19 free fermions in an octomino

A B C · ·
D E F G H

A to H are unit squares. Spinless fermions fill the lowest 19 levels λₙ of the continuum −∇² in their union, which has hard walls. Bound each level and the total energy. How sharp is Yang's inequality?

Bounds are rounded outwards (lower ones down, upper ones up). Gaps and percentages come from the printed bounds.

With area 8, the Li–Yau bound on the sum is 2π×19²/8 ≥ 283.5. Cutting the region into rectangles, and freeing each side that isn't entirely wall, lowers every level. A rectangle's levels are π² times the sum of (half-waves/length)² along x and y:

piece | size | hard on | levels/π²
ABCDEF | 3×2 | left, bottom, top | (1/6)² + (1/2)² = 5/18; (1/2)² + (1/2)² = 1/2; (5/6)² + (1/2)² = 17/18; (1/6)² + 1 = 37/36; (1/2)² + 1 = 5/4; (7/6)² + (1/2)² = 29/18; (5/6)² + 1 = 61/36; (1/6)² + (3/2)² = 41/18; (7/6)² + 1 = 85/36; (1/2)² + (3/2)² = 5/2; (3/2)² + (1/2)² = 5/2; (5/6)² + (3/2)² = 53/18; (3/2)² + 1 = 13/4; (7/6)² + (3/2)² = 65/18; (11/6)² + (1/2)² = 65/18; (1/6)² + 2² = 145/36; too high: (1/2)² + 2² = 17/4
GH | 2×1 | right, bottom, top | (1/4)² + 1 = 17/16; (3/4)² + 1 = 25/16; (5/4)² + 1 = 41/16; too high: (1/4)² + 2² = 65/16

Hard partitions raise every level:

piece | size | levels/π²
ABCDEF | 3×2 | (1/3)² + (1/2)² = 13/36; (2/3)² + (1/2)² = 25/36; (1/3)² + 1 = 10/9; 1 + (1/2)² = 5/4; (2/3)² + 1 = 13/9; 1 + 1 = 2; (4/3)² + (1/2)² = 73/36; (1/3)² + (3/2)² = 85/36; (2/3)² + (3/2)² = 97/36; (4/3)² + 1 = 25/9; (5/3)² + (1/2)² = 109/36; 1 + (3/2)² = 13/4; (5/3)² + 1 = 34/9; (4/3)² + (3/2)² = 145/36; (1/3)² + 2² = 37/9; 2² + (1/2)² = 17/4; too high: (2/3)² + 2² = 40/9
GH | 2×1 | (1/2)² + 1 = 5/4; 1 + 1 = 2; (3/2)² + 1 = 13/4; (1/2)² + 2² = 17/4; too high: 1 + 2² = 5

Crouzeix–Raviart levels μₙ on triangles of diameter at most h give 1/λₙ ≤ 1/μₙ + (0.1893h)² (Liu). This proves λ₂₁ ≥ 42.5, which lets the Lehmann–Goerisch method turn 20 piecewise polynomial Ritz functions into lower bounds. Level by level, there are four lower bounds and two upper ones:

n | ≥ cut | ≥ enclosing 5×2 box | ≥ Liu | ≥ Lehmann | ≤ Ritz | ≤ partitioned
1 | 2.74 | 2.86 | 3.49 | 3.4977 | 3.4978 | 3.57
2 | 4.93 | 4.04 | 6.49 | 6.5202 | 6.5203 | 6.86
3 | 9.32 | 6.02 | 10.19 | 10.2616 | 10.2618 | 10.97
4 | 10.14 | 8.78 | 11.09 | 11.1493 | 11.1495 | 12.34
5 | 10.48 | 10.26 | 12.24 | 12.3067 | 12.3068 | 12.34
6 | 12.33 | 11.44 | 13.81 | 13.8823 | 13.8824 | 14.26
7 | 15.42 | 12.33 | 16.01 | 16.1156 | 16.1158 | 19.74
8 | 15.90 | 13.42 | 19.60 | 19.7392 | 19.7393 | 19.74
9 | 16.72 | 16.18 | 19.67 | 19.8516 | 19.8517 | 20.02
10 | 22.48 | 16.67 | 22.98 | 23.2359 | 23.2361 | 23.31
11 | 23.30 | 19.73 | 24.27 | 24.4968 | 24.4970 | 26.60
12 | 24.67 | 21.81 | 26.19 | 26.4885 | 26.4888 | 27.42
13 | 24.67 | 22.60 | 27.90 | 28.2081 | 28.2087 | 29.89
14 | 25.29 | 23.78 | 29.81 | 30.2110 | 30.2116 | 32.08
15 | 29.06 | 24.08 | 31.39 | 31.7709 | 31.7720 | 32.08
16 | 32.07 | 25.75 | 35.29 | 35.7640 | 35.7672 | 37.29
17 | 35.64 | 27.73 | 37.73 | 38.3555 | 38.3631 | 39.76
18 | 35.64 | 28.52 | 38.83 | 39.4933 | 39.5025 | 40.58
19 | 39.75 | 29.21 | 39.77 | 40.5288 | 40.5400 | 41.95

Below, bracketing sums the cut and partitioned columns, and the finer Liu row and the last row sum theirs. The other rows are separate runs. Rows with a polynomial degree use Lehmann–Goerisch and Ritz, on meshes that are plain or graded towards the re-entrant corners. Liu's totals are compared with the last upper bound.

method | size | total ≥ | total ≤ | gap/upper | time
bracketing | 2 and 2 pieces | 390 | 451 | 14% | –
Liu, h = 0.35 | 356 edges | 363.5 | – | 16% | 50 ms
Liu, h = 0.088 | 6032 edges | 426.7 | – | 1.2% | 1.0 s
degree 2 | 101 functions | no bound, as Ritz value 20 is 44.55 | 457.2 | – | 10 ms
degree 3 | 247 functions | 401 | 435 | 7.8% | 40 ms
degree 3, graded | 349 functions | 404 | 434 | 6.9% | 50 ms
degree 5, graded | 1311 functions | 431.877 | 431.913 | 0.0083% | 0.1 s

In the plane, Yang's second inequality limits each level to three times the mean of those before it. For n = 2 to 19, the Ritz values make that at most 10.5, 15.1, 20.3, 23.6, 26.3, 28.9, 31.7, 35.1, 37.8, 41.0, 44.0, 46.9, 49.8, 52.8, 55.6, 58.8, 62.1, 65.3. It comes closest at n = 3, where Lehmann's bound is 68% of the limit.